When does a Dirac level dive? Critical couplings of an exponential charge

In the continuum in three dimensions (ħ = c = 1, unit mass), the radial Dirac equations are G′ + κG/r = (1 + E − V)F and F′ − κF/r = (1 − E + V)G. Here V = −ζf, with f = (1 − (1 + 7.5r)e^(−15r))/r. For κ = −1, 1 and −2, bound the ζ at which the lowest level reaches the lower continuum, E = −1. Errors are relative to that ζ.

Bounds are rounded outwards (lower ones down, upper ones up). Errors come from the printed numbers.

At E = −1, eliminating F leaves the form ∫[(G′ + κG/r)²/(ζf) + (2 − ζf)G²] dr, which is positive until the level dives. Completing the square with any y(r) gives ζ ≥ inf L, where L = (2 + y′ − 2κy/r)/((1 + y²)f). Setting the form to zero for a trial G, with averages in G², gives ζ ≤ (1 + √(1 + PK))/P, with P = ⟨f⟩ and K = ⟨(G′/G + κ/r)²/f⟩. From a simple start, and with coefficients from convex optimization, each step adds the term that does best and can be rounded and proved in interval arithmetic, with near ties going to the shorter formula. A few of the others, picked by rank, are compared with it, using unrounded and uncertified optima. The tables give L at a few radii, the lower bound's error, and the time to round and prove it. Errors are measured from the middle of a validated node count's interval.

Take κ = −1.
1. With y = 0.8, L = (2 + 1.6/r)/(1.64f) ≥ 1.37, tightest at r ≈ 0.24.
2. Adding 1/(0.5 + r) removes 94% of the error. That gain would be 98% as large with e^(−2r) and 58% with √r. With y = 2.16 − 1.08/(0.5 + r), y′ + 2y/r = 4.32/r − 4.32(1 + r)/(r(1 + 2r)²) and L ≥ 1.707, tightest at r ≈ 0.30.
3. Adding e^(−20r) removes 79% of the error. That gain would be 97% as large with r/(0.05 + r) and 65% with r/(1 + r). With y = 2.193 − 1.118/(0.5 + r) + 0.05e^(−20r), y′ + 2y/r = 4.386/r − 4.472(1 + r)/(r(1 + 2r)²) + (0.1/r − 1)e^(−20r) and L ≥ 1.7232, tightest at r ≈ 0.067, 0.21 and 0.64.
A node count gives 1.72760 < ζ < 1.72761.
step | L(0.05) | L(0.14) | L(0.3) | L(0.6) | L(1) | error | time
1 | 2.96 | 1.53 | 1.39 | 1.71 | 2.20 | 21% | 10 ms
2 | 1.844 | 1.740 | 1.708 | 1.715 | 1.744 | 1.2% | 70 ms
3 | 1.7245 | 1.7243 | 1.7246 | 1.7238 | 1.7418 | 0.25% | 0.2 s
G = r e^(−4r) has P = 38940/12167 ≈ 3.20046 and K = ⟨4²/f⟩ ≈ 6.26903, so ζ ≤ 1.747 (1.1%). G = r^(3/2) e^(−6.3√r) has P ≈ 2.98645 and K = ⟨(0.5/r − 3.15/√r)²/f⟩ ≈ 5.53329, so ζ ≤ 1.7367 (0.53%).

Take κ = 1.
1. With y = −0.8, L = (2 + 1.6/r)/(1.64f) ≥ 1.37, tightest at r ≈ 0.24.
2. Adding 1/√r removes 93% of the error. That gain would be 97% as large with r/(0.05 + r). With y = 1.04 − 0.891/√r, y′ − 2y/r = −2.08/r + 2.2275/r^(3/2) and L ≥ 1.973, tightest at r ≈ 0.17 and 0.60.
3. Adding r/(0.1 + r) removes 66% of the error. That gain would be 96% as large with r/(0.01 + r²). With y = 9.7 − 2.49/√r − 7.665r/(0.1 + r), y′ − 2y/r = −19.4/r + 6.225/r^(3/2) + 76.65(1 + 20r)/(1 + 10r)² and L ≥ 2.004, tightest at r ≈ 0.23 and 0.88.
A node count gives 2.02014 < ζ < 2.02015.
step | L(0.05) | L(0.13) | L(0.26) | L(0.53) | L(1) | error | time
1 | 2.96 | 1.58 | 1.37 | 1.62 | 2.20 | 32% | 10 ms
2 | 2.355 | 1.988 | 1.991 | 1.976 | 2.101 | 2.3% | 80 ms
3 | 2.014 | 2.027 | 2.006 | 2.030 | 2.010 | 0.80% | 0.2 s
G = r² e^(−5.4r) has P ≈ 2.52069 and K = ⟨(3/r − 5.4)²/f⟩ ≈ 6.64553, so ζ ≤ 2.069 (2.4%). G = r⁴ e^(−17r^(1/3)) has P ≈ 2.33120 and K = ⟨(5/r − 17/(3r^(2/3)))²/f⟩ ≈ 5.49643, so ζ ≤ 2.0233 (0.16%).

Take κ = −2.
1. With y = 0.9, L = (2 + 3.6/r)/(1.81f) ≥ 2.4, tightest at r ≈ 0.30.
2. Adding r/(0.5 + r) removes 97% of the error. That gain would be 97% as large with r/√(0.25 + r²). The constant drops out. With y = 19r/(9(0.5 + r)), y′ + 4y/r = 38(5 + 8r)/(9(1 + 2r)²) and L ≥ 2.714, tightest at r ≈ 0.24 and 0.87.
A node count gives 2.72418 < ζ < 2.72419.
step | L(0.09) | L(0.2) | L(0.35) | L(0.62) | L(1) | error | time
1 | 3.69 | 2.52 | 2.42 | 2.68 | 3.09 | 12% | 10 ms
2 | 2.788 | 2.716 | 2.722 | 2.722 | 2.717 | 0.37% | 40 ms
G = r² e^(−6.3r) has P = 18436635/6436343 ≈ 2.86446 and K = ⟨6.3²/f⟩ ≈ 16.1885, so ζ ≤ 2.752 (1.0%). G = r⁴ e^(−18r^(1/3)) has P ≈ 2.68339 and K = ⟨(2/r − 6/r^(2/3))²/f⟩ ≈ 14.5203, so ζ ≤ 2.7286 (0.16%).

The local and trial bounds alone prove that κ = −1 dives before κ = 1, and prove that κ = 1 dives before κ = −2.